The saturation field of the spin-1 Heisenberg J₁–J₂ chain with single-ion anisotropy and biquadratic exchange

Each site n ∈ ℤ has a spin Sₙ of length 1 (ħ = 1), and

H = H₀ − h Sᶻ_total, with H₀ = Σₙ [−Sₙ·Sₙ₊₁ + 1.5 Sₙ·Sₙ₊₂ − (Sᶻₙ)² − 0.25 (Sₙ·Sₙ₊₁)²].

Bracket h_sat, the least h at which the polarized state is a ground state.

Bounds and percentage ranges are rounded outwards (lower ends down, upper ends up), sometimes with a tiny safety margin. Excesses come from the printed numbers.

The polarized state has ⟨H₀⟩ = −2 × 1 + 1.5 × 1 − 0.25 × 1 = −0.75 per site. A magnon (one spin lowered by a step) of momentum k costs h + T(k), with T(k) = −2 cos k + 3 cos 2k.

With u = cos k, h + T = h + 6u² − 2u − 3. This is h + 1 at k = 0 and h + 5 at k = π. Over all k, the largest root in h occurs at cos k = 1/6. Below it a magnon lowers the energy, so h_sat ≥ h₁ = 19/6, where h + T = 6(u − 1/6)².

N magnons that change H₀ by E prove h_sat ≥ −E/N. A site named twice is lowered twice. On Bloch sums of the magnon pairs S₁S₂, S₁S₄, S₁S₆ and S₁S₈ with momentum π, H₀ changes by [[−4.25, 3, 0, 0], [3, 0, 3, 0], [0, 3, 0, 3], [0, 0, 3, 0]], with lowest level at most −6.2828, so h_sat ≥ 3.1414, not yet above h₁. Each row below limits the span from the first magnon to the last, in sites, which cramps the larger N.

N | greatest span | states | momentum | mean span | h_sat ≥ | above h₁?
2 | 48 | 49 | 0.93π | 5.1 | 3.1906 | yes
3 | 24 | 324 | 0.61π | 9.8 | 3.1816 | yes
4 | 12 | 430 | 0 | 5.3 | 3.1025 | no
5 | 8 | 378 | 0.38π | 5.3 | 2.8700 | no
6 | 6 | 216 | 0 | 4.7 | 2.5256 | no

The two magnons favour S₁S₂ (35%), S₁S₄ (18%) and S₁S₆ (10%), with the rest spread over other configurations.

From above, H is the sum of the translates of

K = −(1/2) (S₁·S₂ + S₂·S₃) + (3/2) S₁·S₃ − (1/3) [(Sᶻ₁)² + (Sᶻ₂)² + (Sᶻ₃)²] − (1/8) [(S₁·S₂)² + (S₂·S₃)²] − h[(1/3) (Sᶻ₁ + Sᶻ₂ + Sᶻ₃)],

whose polarized state lies below all its states with 1, 2, 3 and 4 magnons beyond h ≈ 6.50000, 5.092, 3.044 and 2.546 respectively (no larger number needs more than the highest of these), so h_sat ≤ 6.50001. Longer runs of sites, and added terms that cancel between translates, give these upper bounds:

cluster | equal shares | best terms added | excess over 3.1906 | time
S₁S₂S₃ | 6.50001 | 3.62501 | 14% | 0.08 s
S₁…S₄ | 3.871 | 3.62501 | 14% | 0.1 s
S₁…S₅ | 4.507 | 3.436 | 7.7% | 0.3 s

So 3.1906 ≤ h_sat ≤ 3.436, which exceeds h₁ by 0.75 to 8.51%. The lower bound comes from the row with N = 2 and greatest span 48, and the upper from the row S₁…S₅, by separate certificates that are not printed.

With coupling g on (Sₙ·Sₙ₊₁)², and 2, 3 and 4 magnons kept within spans of only 32, 16 and 10 sites, which can understate or hide their binding:

g | h₁ | reached at | from 2 to 4 magnons | best upper bound on S₁…S₅
−0.125 | 19/6 | cos k = 1/6 | 3.1726 (N = 2) | 3.3900
−0.375 | 19/6 | cos k = 1/6 | 3.2161 (N = 2) | 3.4805
−0.5 | 19/6 | cos k = 1/6 | 3.2499 (N = 2) | 3.5262
−0.75 | 19/6 | cos k = 1/6 | 3.3223 (N = 2) | 3.6186
−1 | 19/6 | cos k = 1/6 | 3.6786 (N = 2) | 3.8192